The ⁶Q terms of i¹⁹ with Coulomb repulsion on a sphere: a test of Hund's first rule by pair counting

19 electrons occupy the 26 states of one l = 6 shell, without spin–orbit coupling. With n_λ the number of pairs of orbital angular momentum λ,
H = 100 n₀ + 28 n₁ + 29 n₂ + 6 n₃ + 8 n₄ − 6 n₅ − 2 n₆ − 12 n₇ − 6 n₈ − 14 n₉ − 4 n₁₀ − 11 n₁₁ + 22 n₁₂,
scaled and rounded from Coulomb repulsion on a sphere's surface, less its monopole part. Bound E, the lowest of the 61 ⁶Q terms, and compare it with the term that Hund's rules pick.

Bounds are rounded outwards (lower ones down, upper ones up), the certificate's collected terms down, and the distance to Hund's term up. Gaps and percentages come from the printed numbers.

Hund's term ⁸(L = 21) occurs once and contains the determinant with m = 6, …, −6 up and m = 6, 5, 4, 3, 2, 1 down. That has n₀ = 6/13, n₁ = 57/13, n₂ = 30/13, n₃ ≈ 10.57, n₄ = 54/13, n₅ ≈ 17.19, n₆ = 6, n₇ ≈ 24.28, n₈ = 102/13, n₉ ≈ 31.98, n₁₀ = 126/13, n₁₁ ≈ 40.60 and n₁₂ = 150/13, so, from the unrounded numbers, E(⁸(L = 21)) ≈ −800.23.

Minimizing ⟨H⟩ over mean n_λ ≥ 0, under conditions that every state obeys, bounds E from below. Of the 171 pairs, spin 5/2 makes Y = n₁ + n₃ + n₅ + n₇ + n₉ + n₁₁ = S(S + 1)/2 + 3·19·17/8 = 251/2 triplets. L = 12 fixes X = 2 n₁ + 6 n₂ + 12 n₃ + 20 n₄ + 30 n₅ + 42 n₆ + 56 n₇ + 72 n₈ + 90 n₉ + 110 n₁₀ + 132 n₁₁ + 156 n₁₂ at 156 + 19·17·42 = 13722. So E ≥ −1980.1, at n₇ = 849/34, n₈ = 91/2 and n₉ ≈ 100.53. The squares of the charge and spin multipoles of rank k ≤ 12 can't be negative: G_k = 19 + 2 Σ R_k n_λ ≥ 0 and G′_k = 57 + 2 (Σ_(λ odd) − 3 Σ_(λ even)) R_k n_λ ≥ 0, with the 6j symbol R_k = 13(−1)^λ{6 6 λ; 6 6 k}. The seven holes form pairs too. In a channel of w = 2λ + 1 (singlet) or 3(2λ + 1) (triplet) states, reordering the operators counts h_λ = n_λ + w(1 − 2·19/26) ≥ 0 of them, so n₀ ≥ 6/13, n₁ ≥ 54/13, n₂ ≥ 30/13, n₃ ≥ 126/13, n₄ ≥ 54/13, n₅ ≥ 198/13, n₆ ≥ 6, n₇ ≥ 270/13, n₈ ≥ 102/13, n₉ ≥ 342/13, n₁₀ ≥ 126/13, n₁₁ ≥ 414/13 and n₁₂ ≥ 150/13. With v particles unpaired (the seniority), the quasi-spin Casimir gives n₀ = (19 − v)(9 − v)/52. The levels divide into 5 with v = 5 and 56 with v = 7, so n₀ ≤ 14/13.

Each step imposes the violated condition that raises the bound most. Only the closest runners-up are named, and bounds come from the unrounded minima.
1. G₂ = 19 + (770 n₀ + 715 n₁ + 609 n₂ + 460 n₃ + 280 n₄ + 85 n₅ − 105 n₆ − 266 n₇ − 370 n₈ − 385 n₉ − 275 n₁₀ + 484 n₁₂)/385 is −143 there. Imposing G₂ ≥ 0 gives E ≥ −1331.7, at n₅ ≈ 31.91, n₆ = 91/2, n₇ = 375/19 and n₁₁ ≈ 73.85. In its place, n₁₂ ≥ 150/13 would give −1600.0, n₁₁ ≥ 414/13 would give −1805.9 and G′₉ (which was −74) would give −1814.9.
2. G₄ = 19 + (47124 n₀ + 35904 n₁ + 17136 n₂ − 2907 n₃ − 17297 n₄ − 20880 n₅ − 12600 n₆ + 3066 n₇ + 16542 n₈ + 16632 n₉ − 1584 n₁₀ − 22869 n₁₁ + 9801 n₁₂)/23562 is −103 there. Imposing G₄ ≥ 0 gives E ≥ −1038.9, at n₃ ≈ 38.55, n₅ ≈ 5.38, n₈ = 91/2, n₉ ≈ 22.52 and n₁₁ ≈ 59.06. In its place, n₁₂ ≥ 150/13 would give −1103.6, n₁ ≥ 54/13 would give −1232.4 and G′₁₁ (which was −26) would give −1251.3.
3. G₆ = 19 + (14212 n₀ + 7106 n₁ − 1938 n₂ − 6460 n₃ − 3800 n₄ + 2451 n₅ + 5253 n₆ + 1086 n₇ − 4710 n₈ − 2365 n₉ + 5797 n₁₀ − 2904 n₁₁ + 484 n₁₂)/7106 is −76.0 there. Imposing G₆ ≥ 0 gives E ≥ −886.5, at n₁ ≈ 6.26, n₃ ≈ 30.67, n₆ ≈ 21.89, n₉ ≈ 44.44, n₁₀ ≈ 23.61 and n₁₁ ≈ 44.13. In its place, n₁₂ ≥ 150/13 would give −920.0.
4. Imposing n₀ ≥ 6/13 gives E ≥ −860.0, at n₀ = 6/13, n₁ ≈ 5.80, n₃ ≈ 30.47, n₆ ≈ 22.18, n₉ ≈ 44.73, n₁₀ ≈ 22.85 and n₁₁ ≈ 44.49. In its place, G′₆ (which was −104) would give −868.3.
5. G′₆ = 57 − (42636 n₀ − 7106 n₁ − 5814 n₂ + 6460 n₃ − 11400 n₄ − 2451 n₅ + 15759 n₆ − 1086 n₇ − 14130 n₈ + 2365 n₉ + 17391 n₁₀ + 2904 n₁₁ + 1452 n₁₂)/7106 is −106 there. Imposing G′₆ ≥ 0 gives E ≥ −840.8, at n₀ = 6/13, n₁ ≈ 14.18, n₃ ≈ 10.19, n₅ ≈ 6.92, n₆ ≈ 27.41, n₈ ≈ 17.63, n₉ ≈ 35.54 and n₁₁ ≈ 58.67. In its place, n₁₂ ≥ 150/13 would give −842.2.
6. G₁₂ ≈ 19 + 2 n₀ − 1.7143 n₁ + 1.2571 n₂ − 0.7857 n₃ + 0.416 n₄ − 0.1849 n₅ + 0.0681 n₆ − 0.0204 n₇ + 0.0049 n₈ − 0.0009 n₉ + 0.0001 n₁₀ − 1×10⁻⁵ n₁₁ + 4×10⁻⁷ n₁₂ is −12 there. Imposing G₁₂ ≥ 0 gives E ≥ −821.9, at n₀ = 6/13, n₁ ≈ 14.22, n₃ ≈ 3.92, n₄ ≈ 14.43, n₅ ≈ 1.18, n₆ ≈ 26.09, n₈ ≈ 4.51, n₉ ≈ 50.32 and n₁₁ ≈ 55.85. In its place, n₁₂ ≥ 150/13 would give −822.2.
7. G′₃ = 57 + (924 n₀ − 264 n₁ + 552 n₂ − 83 n₃ − 57 n₄ + 100 n₅ − 420 n₆ + 126 n₇ − 174 n₈ − 44 n₉ + 396 n₁₀ − 121 n₁₁ − 363 n₁₂)/154 is −106 there. Imposing G′₃ ≥ 0 gives E ≥ −813.2, at n₀ = 6/13, n₁ ≈ 1.80, n₃ ≈ 21.10, n₆ ≈ 11.57, n₇ ≈ 53.82, n₈ ≈ 11.64, n₉ ≈ 7.91, n₁₀ ≈ 8.36, n₁₁ ≈ 40.87 and n₁₂ ≈ 13.47. In its place, n₁₀ ≥ 126/13 would give −814.5.
8. Imposing n₄ ≥ 54/13 gives E ≥ −812.4, at n₀ = 6/13, n₁ ≈ 4.13, n₃ ≈ 18.40, n₄ = 54/13, n₆ ≈ 11.14, n₇ ≈ 44.57, n₈ ≈ 9.51, n₉ ≈ 15.33, n₁₀ ≈ 10.01, n₁₁ ≈ 43.07 and n₁₂ ≈ 10.22. In its place, n₉ ≥ 342/13 would give −812.6.
9. Imposing n₁₂ ≥ 150/13 gives E ≥ −810.6, at n₀ = 6/13, n₁ ≈ 3.21, n₃ ≈ 18.59, n₄ = 54/13, n₆ ≈ 11.28, n₇ ≈ 47.09, n₈ ≈ 8.84, n₉ ≈ 14.92, n₁₀ ≈ 9.23, n₁₁ ≈ 41.70 and n₁₂ = 150/13. In its place, n₅ ≥ 198/13 would give −811.9.
10. Imposing n₂ ≥ 30/13 gives E ≥ −802.6, at n₀ = 6/13, n₁ ≈ 2.48, n₂ = 30/13, n₃ ≈ 16.30, n₄ = 54/13, n₆ ≈ 13.08, n₇ ≈ 46.49, n₈ ≈ 7.04, n₉ ≈ 17.78, n₁₀ ≈ 6.91, n₁₁ ≈ 42.45 and n₁₂ = 150/13. In its place, n₁ ≥ 54/13 would give −806.2.
11. Imposing n₁ ≥ 54/13 gives E ≥ −794.7, at n₀ = 6/13, n₁ = 54/13, n₂ = 30/13, n₃ ≈ 12.75, n₄ = 54/13, n₆ ≈ 10.34, n₇ ≈ 53.85, n₈ ≈ 12.33, n₉ ≈ 9.06, n₁₀ ≈ 4.37, n₁₁ ≈ 45.68 and n₁₂ = 150/13. In its place, G₈ (which was −6.7) would give −800.9.
12. Imposing n₁₀ ≥ 126/13 gives E ≥ −786.2, at n₀ = 6/13, n₁ = 54/13, n₂ = 30/13, n₃ ≈ 5.63, n₄ = 54/13, n₅ ≈ 40.23, n₆ ≈ 0.395, n₈ ≈ 16.95, n₉ ≈ 41.10, n₁₀ = 126/13, n₁₁ ≈ 34.40 and n₁₂ = 150/13. In its place, G₅ (which was −48) would give −792.4.
13. Imposing n₆ ≥ 6 gives E ≥ −782.5, at n₀ = 6/13, n₁ = 54/13, n₂ = 30/13, n₃ ≈ 6.47, n₄ = 54/13, n₅ ≈ 35.97, n₆ = 6, n₈ = 295/26, n₉ ≈ 45.02, n₁₀ = 126/13, n₁₁ ≈ 33.89 and n₁₂ = 150/13. In its place, G′₄ (which was −24) would give −783.1.
14. Imposing n₃ ≥ 126/13 gives E ≥ −781.8, at n₀ = 6/13, n₁ = 54/13, n₂ = 30/13, n₃ = 126/13, n₄ = 54/13, n₅ ≈ 19.28, n₆ = 6, n₇ ≈ 27.85, n₈ = 295/26, n₉ ≈ 25.94, n₁₀ = 126/13, n₁₁ ≈ 38.58 and n₁₂ = 150/13. In its place, G₇ (which was −40) would give −781.9.
15. G₅ = 19 − (5236 n₀ + 3366 n₁ + 578 n₂ − 1700 n₃ − 2320 n₄ − 1107 n₅ + 903 n₆ + 1974 n₇ + 930 n₈ − 1375 n₉ − 1749 n₁₀ + 1936 n₁₁ − 484 n₁₂)/2618 is −3.0 there. Imposing G₅ ≥ 0 gives E ≥ −780.8, at n₀ = 6/13, n₁ = 54/13, n₂ = 30/13, n₃ = 126/13, n₄ = 54/13, n₅ ≈ 19.31, n₆ ≈ 7.48, n₇ ≈ 25.94, n₈ ≈ 9.87, n₉ ≈ 28.29, n₁₀ = 126/13, n₁₁ ≈ 38.12 and n₁₂ = 150/13. In its place, n₉ ≥ 342/13 would give −781.6.
Now all 37 hold. For a certificate, subtract the conditions with rounded multipliers, collect terms, and give all 171 pairs the lowest coefficient:
H ≥ H − 6.7014 G₂ − 1.2268 G₄ − 82.898 h₀ − 2.5097 h₄ − 15.847 h₁₂ − 15.904 h₂ − 19.753 h₁ − 2.1228 h₁₀ − 3.9274 h₃ − 0.30237 G₅ + 7.4689 (Y − 251/2) + 0.030053 (X − 13722)
≥ −1097.1867 + 1.8503 n₀ + 1.8499 n₁ + 1.8504 n₂ + 1.8502 n₃ + 1.8502 n₄ + 1.8502 n₅ + 1.8502 n₆ + 1.8502 n₇ + 1.8502 n₈ + 1.8502 n₉ + 1.8502 n₁₀ + 1.8502 n₁₁ + 1.8504 n₁₂
≥ −1097.1867 + 171·1.8499 ≥ −780.9. The unrounded certificate, which isn't printed, proves the stronger −780.8.

The best ⁶Q vector in 378 determinants, with n_λ ≈ 0.46, 4.41, 2.46, 10.89, 4.82, 17.65, 7.12, 24.06, 8.83, 31.19, 10.25, 37.30, 11.55, gives E ≤ −750.3. Its excess of 30.6 over −780.9 comes from the certificate's terms (multiplier times value in the unrounded state), led by 6.7014·1.40 for G₂ (31%), 19.753·0.259 for h₁ (17%), 3.9274·1.20 for h₃ (15%), 1.2268·3.37 for G₄ (14%) and 15.904·0.154 for h₂ (8%). The linear program (20 ms) leaves a gap of 61% of 50.0, that vector's distance to ⁸(L = 21). For O cubic in the fermion operators, O†O + OO† ≥ 0 has no three-body part. These T1 and T2 conditions (0.3 s) raise the bound to −766.5 (gap 32%).
So 33.7 ≤ E − E(⁸(L = 21)) ≤ 50.0, with the lower bound from the run with T1 and T2, whose own certificate isn't printed. The ⁶Q terms obey Hund's first rule, as is proved from step 11 on.

Lower and upper bounds on the lowest term of each of these types, measured from ⁸(L = 21):
term | how many | linear program | + T1, T2 | at most
⁶L | 73 | 21.9 | 37.3 | 54.9
⁶M | 72 | 21.3 | 36.6 | 51.0
⁶N | 70 | 20.7 | 35.7 | 50.1
⁶O | 66 | 20.1 | 34.8 | 50.2
⁶Q | 61 | 19.4 | 33.7 | 50.0
⁶R | 55 | 18.6 | 32.6 | 48.1
⁶T | 48 | 17.7 | 31.5 | 47.5
⁶U | 42 | 16.8 | 30.2 | 47.4
⁶V | 35 | 15.9 | 28.9 | 43.7